Rydberg blockade on a king's graph with vacancies (23 atoms), at detuning Δ = 2

23 atoms sit on a square grid of spacing 1 (dots are empty):
  1  2  .  .  3  4
  5  .  .  6  7  8
  9 10 11 12 13  .
 14  .  . 15 16 17
 18 19 20 21 22 23
A radius of 1.6 blockades 48 pairs. No such pair may be doubly excited. In units of half the Rabi frequency, H = −Σ σˣᵢ − Δk on the allowed configurations, where k counts excited atoms and Δ = 2. Bound the lowest energy E₀.

Bounds, including those on Hψ/ψ, ⟨k⟩ and the cliques' levels, are rounded outwards (lower ones down, upper ones up). Widths come from the printed bounds.

Keeping the blockade only inside the cliques {1,2,5}, {3,4,7,8}, {6,12,13}, {9}, {10,11}, {14,18,19}, {15,20,21}, {16,17,22,23} enlarges the space, which can only lower the energy. Each clique is then a superatom whose drive grows as √size, with lowest level −(2 + √(4 + 4×4))/2 > −3.237, −(2 + √(4 + 4×3))/2 = −3, −(2 + √(4 + 4×2))/2 > −2.733 and −(2 + √(4 + 4×1))/2 > −2.415, so E₀ ≥ −2×3.237 − 4×3 − 2.733 − 2.415 = −23.622.

Off-diagonal elements are ≤ 0, so E₀ ≥ min Hψ/ψ for any ψ > 0 (Barta). The N(k) configurations with k excitations leave at most F(k) atoms free to be excited. Take ψ = 1ᵏ. Then Hψ/ψ (last column) is lowest for an excited set that leaves the most free:
k | N | such a set | its free atoms | F | −k − 2k − F ≥
0 | 1 | {} | {1…23} | 23 | −23
1 | 23 | {1} | {3,4,6…23} | 20 | −23
2 | 205 | {1,9} | {3,4,6,7,8,11,12,13,15…23} | 17 | −23
3 | 912 | {1,9,18} | {3,4,6,7,8,11,12,13,15,16,17,20,21,22,23} | 15 | −24
4 | 2162 | {1,9,18,20} | {3,4,6,7,8,11,12,13,16,17,22,23} | 12 | −24
5 | 2693 | {1,9,11,18,20} | {3,4,7,8,13,16,17,22,23} | 9 | −24
6 | 1615 | {1,3,9,11,18,20} | {13,16,17,22,23} | 5 | −23
7 | 374 | {1,3,9,11,13,18,20} | {22,23} | 2 | −23
8 | 16 | {1,3,9,11,13,18,20,22} | {} | 0 | −24
So this ψ gives E₀ ≥ −24.00. From above, ψ = 1.3ᵏ weights the rows by N×1.69ᵏ ≈ 1, 38.9, 586, 4402, 17,636, 37,125, 37,626, 14,726, 1065. The unrounded weights give ⟨k⟩ ≥ 5.370, so E₀ ≤ −(2 + 2/1.3)⟨k⟩ ≤ −19.00.

Now let ψ be any function of k. Barta gives E₀ ≥ −23.44 if every ratio r(k) = ψ(k+1)/ψ(k) has F(k)r(k) ≤ 23.44 − 2k − k/r(k−1). Rounding each down:
  r(0) = 23.44/23 → 1.01913
  r(1) = (23.44 − 2 − 1/1.01913)/20 → 1.022938
  r(2) = (23.44 − 4 − 2/1.022938)/17 → 1.02852
  r(3) = (23.44 − 6 − 3/1.02852)/15 → 0.968212
  r(4) = (23.44 − 8 − 4/0.968212)/12 → 0.942389
  r(5) = (23.44 − 10 − 5/0.942389)/9 → 0.903815
  r(6) = (23.44 − 12 − 6/0.903815)/5 → 0.960294
  r(7) = (23.44 − 14 − 7/0.960294)/2 → 1.075282
and finally 23.44 − 16 − 8/1.075282 ≈ 0.000091 ≥ 0. This is a tridiagonal eigenproblem with squared off-diagonals (k+1)F(k) = 23, 40, 51, 60, 60, 54, 35, 16. Rayleigh's upper bound replaces F(k) by its mean (k+1)N(k+1)/N(k), giving 23, 2²×205/23 ≈ 35.7, 3²×912/205 ≈ 40.0, 4²×2162/912 ≈ 37.9, 5²×2693/2162 ≈ 31.1, 6²×1615/2693 ≈ 21.6, 7²×374/1615 ≈ 11.3, 8²×16/374 ≈ 2.74.

Barta's and Rayleigh's bounds, each optimized separately, with parameters counted after symmetry and widths relative to the 4.6086 that driving provably gains below −16:
  ψ(k), from the two tridiagonal eigenvalues (8 parameters): [−23.4400, −19.1158], 94%
  a factor per excited atom (22 parameters, 0.2 s): [−22.2862, −20.5510], 38%
  × a function of k (29 parameters, 0.2 s): [−21.7916, −20.5540], 27%
  × a factor per free atom (47 parameters, 3 s): [−20.8499, −20.6010], 5.4%
  × pair factors at distance 2 in the blockade graph (91 parameters, 12 s): [−20.7635, −20.6017], 3.5%
  eigenvector (all 8001 configurations): [−20.6087, −20.6086]

Eigenvectors also give E₀ ≥ −19.0491 at Δ = 1.75 and −22.2373 at 2.25. By concavity in Δ, the ground state's ⟨k⟩ lies between 4(20.6086 − 19.0491) = 6.238 and 4(22.2373 − 20.6086) = 6.5148.